Anisotropic chiral Rabi model with a Kerr term: which of two sectors lies lower

A doublet (σz = ±1, σ₊ = σ₋† = |↑⟩⟨↓|) couples to untruncated oscillators a and b. In units of a's quantum,
H = a†a + b†b + 0.5σz + 0.02a†²a² + (aσ₊ + a†σ₋) + 0.6(b†σ₊ + bσ₋).
E₁ is the lowest energy among the states that H connects to |0,0,↓⟩ (no quanta in a, none in b), and E₂ the same for |0,1,↓⟩. Enclose E₂ − E₁.

Bounds, which may include a small safety margin, are rounded outwards (lower ones down, upper ones up), and pivots are rounded down. Gaps come from the printed numbers.

First sector. aσ₊ annihilates |0,0,↓⟩, and b†σ₊ and a†σ₋ alternately generate |0,0,↓⟩, |0,1,↑⟩, |1,1,↓⟩, |1,2,↑⟩, |2,2,↓⟩, …. In this chain d(n) = ⟨n|H|n⟩ and β(n) = ⟨n−1|H|n⟩², counting sites from 0.
|j,j,↓⟩: d(2j) = j + j − 0.5 + 0.02j(j−1) = 0.02j² + 1.98j − 0.5, β(2j) = j.
|j,j+1,↑⟩: d(2j+1) = j + (j+1) + 0.5 + 0.02j(j−1) = 0.02j² + 1.98j + 1.5, β(2j+1) = 0.36(j+1).
Thus d = −0.5, 1.5, 1.5, 3.5, 3.54, 5.54, 5.62, 7.62, … and β = 0, 0.36, 1, 0.72, 2, 1.08, 3, 1.44, ….

Second sector. aσ₊ annihilates |0,1,↓⟩, and b†σ₊ and a†σ₋ alternately generate |0,1,↓⟩, |0,2,↑⟩, |1,2,↓⟩, |1,3,↑⟩, |2,3,↓⟩, ….
|j,j+1,↓⟩: d(2j) = j + (j+1) − 0.5 + 0.02j(j−1) = 0.02j² + 1.98j + 0.5, β(2j) = j.
|j,j+2,↑⟩: d(2j+1) = j + (j+2) + 0.5 + 0.02j(j−1) = 0.02j² + 1.98j + 2.5, β(2j+1) = 0.36(j+2).
Thus d = 0.5, 2.5, 2.5, 4.5, 4.54, 6.54, 6.62, 8.62, … and β = 0, 0.72, 1, 1.08, 2, 1.44, 3, 1.8, ….

In the first sector, ψ = (50, −17, 9, −2) has Σψ² = 2874 and Σdψ² = −1250 + 433.5 + 121.5 + 14 = −681, and the links subtract 2(850√0.36 + 153√1 + 18√0.72) ≥ 1356.5, so ⟨H⟩ ≤ (−681 − 1356.5)/2874 ≤ −0.708. For any weight q > 0, a link can lower the energy by at most qψ(n)² + (β/q)ψ(n−1)², by a completed square. So H ≥ diag R, with R(n) = d(n) − q(n) − β(n+1)/q(n+1) and q(0) = 0. In the second sector, q(2j) = 2j and q(2j+1) = 1.25(j+2) give
R(2j) = 0.02j² + 1.98j + 0.5 − 2j − 0.288 = 0.02j² − 0.02j + 0.212,
R(2j+1) = 0.02j² + 1.98j + 2.5 − 1.25(j+2) − 0.5 = 0.02j² + 0.73j − 0.5.
Beyond site 3, R(n) ≥ R(4) = 0.252 ≥ x = 0.12, so there the pivots of H − x, eliminated inwards by p(n) = d(n) − x − β(n+1)/p(n+1), are at least q(n). From q(4) = 4, rounding down:
p(3): 4.38 − 2/4 → 3.88
p(2): 2.38 − 1.08/3.88 → 2.101
p(1): 2.38 − 1/2.101 → 1.904
p(0): 0.38 − 0.72/1.904 → 0.001
All are positive, so E₂ ≥ 0.12 > −0.708 ≥ E₁.

Conversely, for E₂, ψ = (20, −9, 4, −1) has Σψ² = 498 and Σdψ² = 200 + 202.5 + 40 + 4.5 = 447, and the links subtract 2(180√0.72 + 36√1 + 4√1.08) ≥ 385.78, so ⟨H⟩ ≤ (447 − 385.78)/498 ≤ 0.123. For E₁, q(2j) = 1.6j and q(2j+1) = 1.6(j+1) give
R(2j) = 0.02j² + 1.98j − 0.5 − 1.6j − 0.225 = 0.02j² + 0.38j − 0.725,
R(2j+1) = 0.02j² + 1.98j + 1.5 − 1.6(j+1) − 0.625 = 0.02j² + 0.38j − 0.725.
Beyond site 3, R(n) ≥ R(4) = 0.115 ≥ x = −0.712, and from q(4) = 3.2:
p(3): 4.212 − 2/3.2 → 3.587
p(2): 2.212 − 0.72/3.587 → 2.011
p(1): 2.212 − 1/2.011 → 1.714
p(0): 0.212 − 0.36/1.714 → 0.001
Hence 0.828 ≤ E₂ − E₁ ≤ 0.123 + 0.712 = 0.835.

With more digits, and the two gaps' sum relative to the splitting of about 0.832:
last site kept | E₁ | E₂ | both gaps/splitting | decided | time
1 | [−0.726, −0.666] | [0.117, 0.189] | 0.16 | yes | 6 ms
2 | [−0.7109, −0.7054] | [0.1211, 0.1304] | 0.018 | yes | 8 ms
3 | [−0.71022, −0.70944] | [0.1215, 0.1227] | 0.0024 | yes | 7 ms
4 | [−0.710032, −0.709995] | [0.121552, 0.121633] | 1.4e-4 | yes | 7 ms
So 0.83154 ≤ E₂ − E₁ ≤ 0.83167 from the last row, against 1 without the coupling. The last row's upper states have ⟨a†a⟩ ≈ 0.0277, ⟨b†b⟩ ≈ 0.135 and ⟨σz⟩ ≈ −0.785, against ⟨a†a⟩ ≈ 0.0391, ⟨b†b⟩ ≈ 1.20 and ⟨σz⟩ ≈ −0.676 (uncertified).

With the couplings scaled by λ:
λ | E₂ − E₁
0.25 | [0.988, 0.989]
0.5 | [0.955, 0.956]
0.75 | [0.901, 0.902]
1 | [0.831, 0.832]
1.25 | [0.754, 0.755]
1.5 | [0.681, 0.682]
2 | [0.566, 0.567]